A lower bound worked in full for mercaptoacetylene (HCCSH), (4e, 3o)

The model geometry is planar Cs, with these bond lengths in Å: C1–C2 1.21; C2–S 1.69; C1–H1 1.07; S–H2 1.34. Angles: C2–C1–H1 180°, C1–C2–S 180°, H2–S–C2 99°. H is the Coulomb Hamiltonian of 4 electrons in the 3 natural orbitals of a ¹A′ CASSCF/def2-SVP solution, with 13 inner orbitals (12 a′, 1 a″) kept full.

Orbitals (Cs labels; main atomic weights):
1 (a″): S 3pπ
2 (a″): π(C1–C2); C1 2p 54%, C2 2p 45%
3 (a″): π*(C1–C2); C2 2p 50%, C1 2p 46%

With E_pq = Σ_σ a†_pσ a_qσ, and leaving out the constant energy of the nuclei and inner orbitals, H = Σ h_pq E_pq + ½ Σ (pq|rs)(E_pq E_rs − δ_qr E_ps). The integrals below, rounded to whole millihartrees (mEh), define this finite model, whose lower bounds say nothing about the continuum. Those not related to them by permutation symmetry are zero.
h₁₁ = −1332, h₂₂ = −1335, h₃₃ = −993, h₁₂ = −77, h₁₃ = −42, h₂₃ = −91
(11|11) = 463, (22|22) = 479, (33|33) = 503, (11|22) = 229, (11|33) = 250, (22|33) = 477
(12|12) = 9, (13|13) = 20, (23|23) = 135
(11|12) = −13, (11|13) = −34, (11|23) = 59, (12|13) = 13, (12|22) = 25, (12|23) = 17, (12|33) = 27, (13|22) = 45, (13|23) = 8, (13|33) = 48, (22|23) = −13, (23|33) = −4

Enclose its lowest singlet energy E by a trial state and a certificate short enough to check.

Energy bounds are rounded outwards (lower ones down, upper ones up), and floors on eigenvalues are rounded down. Gaps come from the printed energies.

The determinant Φ with occupations |220⟩ has E₀ = 2h₁₁ + 2h₂₂ + (11|11) + (22|22) + 4(11|22) − 2(12|12) = −3494. These orthogonal functions have its spin:
E₃₂²Φ/2, with coupling to Φ (23|23) = 135, lies −2h₂₂ + 2h₃₃ − (22|22) + (33|33) − 4(11|22) + 4(11|33) + 2(12|12) − 2(13|13) = 770 above it
On Φ and these, H − E₀ has the lower triangle [0; 135, 770]. The coefficients 1, −0.17 give E ≤ −3494 − 23.647/1.0289 ≤ −3516.98. Full CI, which is numerically exact, gives E ≤ −3517.211, so the correlation energy E₀ − E is 23.211 mEh.

On 4 electrons, H is a sum over pairs of K = (h + h′)/3 + v, where h and h′ act on the pair's two electrons and v is their repulsion. A singlet has on average 3 singlet and 3 triplet pairs. Each costs at least K's lowest eigenvalue for its spin (the D condition). The normalized pair 11 has 2×(−1332)/3 + 463 = −425.0, and 12 has (−1332 − 1335)/3 + 229 ± 9. Here are K's blocks, as rounded lower triangles, each with a floor on its eigenvalues that was proved by exact elimination.
Singlet 11, 12, 13, 22, 23, 33: [−425.0; −54.7, −651.0; −67.9, 41.7, −505.0; 9.0, −0.9, 24.0, −411.0; 18.4, 48.0, 9.3, −61.3, −164.0; 20.0, 11.3, 48.1, 135.0, −48.6, −159.0] ≥ −673.0
Triplet 12, 13, 23: [−669.0; 15.7, −545.0; −14.0, −6.7, −434.0] ≥ −671.7
So E ≥ −3×673.0 − 3×671.7 = −4034.1, a gap of 2227% of the correlation energy.

Holes give the Q condition. The full shell has the Fock elements F₁₁ = −1332 + 463 + 2×229 − 9 + 2×250 − 20 = 60, F₂₂ = −1335 + 479 + 2×229 − 9 + 2×477 − 135 = 412, F₃₃ = −993 + 503 + 2×250 − 20 + 2×477 − 135 = 809, F₁₂ = −19, F₁₃ = 45 and F₂₃ = −3, and the energy tr(h + F) = −2379. Its 2 holes have −F for h and the same repulsion, and form one singlet pair.
Singlet 11, 12, 13, 22, 23, 33: [343.00; 8.49, −234.00; −111.72, 75.00, −599.00; 9.00, 62.23, 24.04, −345.00; 18.38, 17.00, 54.00, −14.14, −609.00; 20.00, 11.31, 4.24, 135.00, −1.41, −1115.00] ≥ −1138.22
So E ≥ −2379 − 1138.22 = −3517.22, which is exact but for rounding, since any state of one pair is allowed.